Stretching zero-point energy of 1,2-dichloroethane

Consider the 7 bonds of 1,2-dichloroethane (SMILES ClCCCl), with the dihedral Cl–C–C–Cl near 180°, leaving out all other motion: 1 and 2 are C–Cl (1.807 Å, a = 1.66 Å⁻¹); 3 is C–C (1.516 Å, a = 1.78 Å⁻¹); 4, 5, 6 and 7 are C–H (1.098 Å, a = 1.95 Å⁻¹). With Δrᵢ a bond's extension and aᵢ its Morse parameter, let xᵢ = aᵢΔrᵢ ∈ ℝ, pᵢ = −i∂/∂xᵢ and yᵢ = 1 − exp(−xᵢ). Wilson's kinetic matrix and B3LYP/def2-SVP force constants, rounded and without couplings under 0.4%, give symmetric matrices g and f. In cm⁻¹, H = p·gp + y·fy, with

p·gp = 5.2(p₁² + p₂²) + 8.9p₃² + 68.9(p₄² + p₅² + p₆² + p₇²) − 2.8(p₁p₃ + p₁p₄ + p₁p₅ + p₂p₃ + p₂p₆ + p₂p₇) − 3.5(p₃p₄ + p₃p₅ + p₃p₆ + p₃p₇ + p₄p₅ + p₆p₇),
y·fy = 29000(y₁² + y₂²) + 36700y₃² + 35800(y₄² + y₅² + y₆² + y₇²) + 980y₁y₂ + 3800(y₁y₃ + y₂y₃) + 890(y₁y₄ + y₁y₅ + y₂y₆ + y₂y₇) + 830(y₃y₄ + y₃y₅ + y₃y₆ + y₃y₇) + 310(y₄y₅ + y₆y₇).

Bound its lowest eigenvalue E. All claims are about this model, not about experiment.

Bounds, including any figure marked "at least", are rounded outwards (lower ones down, upper ones up); within lower bounds, ε and d·η/2 are rounded up, and the bonds' energies down. The percentages below come from the printed numbers.

Uncoupled, each bond would be a Morse oscillator with energy √(gᵢᵢfᵢᵢ) − gᵢᵢ/4, in all 2·387.030 + 569.291 + 4·1553.323 = 7556.643. Since |2gᵢⱼpᵢpⱼ| ≤ ε(gᵢᵢpᵢ² + gⱼⱼpⱼ²) for ε = |gᵢⱼ|/√(gᵢᵢgⱼⱼ), and likewise for f, paying for the cross terms leaves the shares (0.646, 0.646, 0.304, 0.829, 0.829, 0.829, 0.829) of the gᵢᵢ and (0.896, 0.896, 0.834, 0.969, 0.969, 0.969, 0.969) of the fᵢᵢ. So E ≥ 2·294.6 + 287.09 + 4·1393.35 = 6449.69, and with one quantum in bond 3 the next level is at least 7019.82.

Completing a square with any vector field F(x) gives p·gp ≥ div F − F·g⁻¹F. Take F = N(y − η) for a matrix N with diagonal d, so that div F = Σdᵢ(1 − yᵢ), and put η = f⁻¹d/2. What remains is a quadratic form, and

E ≥ tr N − d·η/2 whenever f − Nᵀg⁻¹N ⪰ 0.

For N = diag(287.2, 287.2, 365.2, 1479.4, 1479.4, 1479.4, 1479.4) that matrix has the pivots 12100, 12100, 19100, 3020, 2110, 2340, 15.3, and E ≥ 6857.2 − 62.42. The choice N = √(gf) makes the matrix vanish. Its trace is half the sum of the harmonic frequencies 729.0, 765.7, 1144.0, 3107.1, 3108.3, 3173.8, 3173.8, which before their rounding is at least 7600.901. It has d = (381.03, 381.03, 560.03, 1569.70, 1569.70, 1569.70, 1569.70) and η = (0.00541, 0.00541, 0.00609, 0.0217, 0.0217, 0.0217, 0.0217), whose unrounded values give d·η/2 ≤ 71.866.

From above, take the product of exp(−bᵢ(1 − mᵢ)xᵢ + bᵢyᵢ), with b = (74.68, 74.68, 64.22, 22.79, 22.79, 22.79, 22.79) and means ⟨y⟩ = m = (0.00553, 0.00553, 0.00623, 0.0217, 0.0217, 0.0217, 0.0217). Its energy is 3742.50 (kinetic) + 3743.69 (variances) + 72.09 (m·fm). Ritz's method multiplies it by polynomials in y. Each distance below is to the best opposite bound, 7529.035 or 7529.128, relative to the anharmonic correction 71.866.

method | bound | distance | time
N diagonal | ≥ 6794.78 | 1020% | 60 ms
N on bonds that meet (31 entries) | ≥ 7525.1 | 5.6% | 50 ms
N full (49 entries) | ≥ 7529.035 | 0.13% | 20 ms
degree 0 (1 function) | ≤ 7558.3 | 41% | 60 ms
degree 2 (36 functions) | ≤ 7530.2 | 1.6% | 60 ms
degree 4 (330 functions) | ≤ 7529.17 | 0.19% | 70 ms
degree 6 (1716 functions) | ≤ 7529.129 | 0.13% | 100 ms
degree 8 (6435 functions) | ≤ 7529.128 | 0.13% | 300 ms

Temple's inequality cannot start, since 7019.82 is 509 below the trial energy. So 7529.035 ≤ E ≤ 7529.128 for 1,2-dichloroethane, and the uncoupled value is too high by at least 27.

Forcing some entries of N to zero, and maximizing its trace again, shows what the 5 kinds of pair with the largest |NᵢⱼNⱼᵢ| are worth; the loss is the fall in the lower bound. Couplings are relative to the geometric mean of the diagonal, and the correlation of the y's is the Ritz state's.

pairs | bonds | in g | in f | correlation | loss
(1,3) (2,3) | C–Cl, C–C | −0.206 | 0.058 | −0.134 | 110
(3,4) (3,5) (3,6) (3,7) | C–C, C–H | −0.071 | 0.011 | −0.037 | 110
(4,5) (6,7) | C–H, C–H | −0.025 | 0.004 | −0.015 | 66
(1,4) (1,5) (2,6) (2,7) | C–Cl, C–H | −0.074 | 0.014 | −0.036 | 140
(1,2) | C–Cl, C–Cl | 0 | 0.017 | −0.013 | 0.92

For other masses, recalculate the full N, and the Ritz value at degree 8 with b and m adapted to the new g. A deuteron on bond 4 makes g₄₄ = 37.12 and 7117.030 ≤ E ≤ 7117.128.

Gaps and ratios use the printed bounds unless stated. Intermediate decimals and uncertified values are each rounded from full precision. The final lower bound is that of the full N, kept to eight decimals.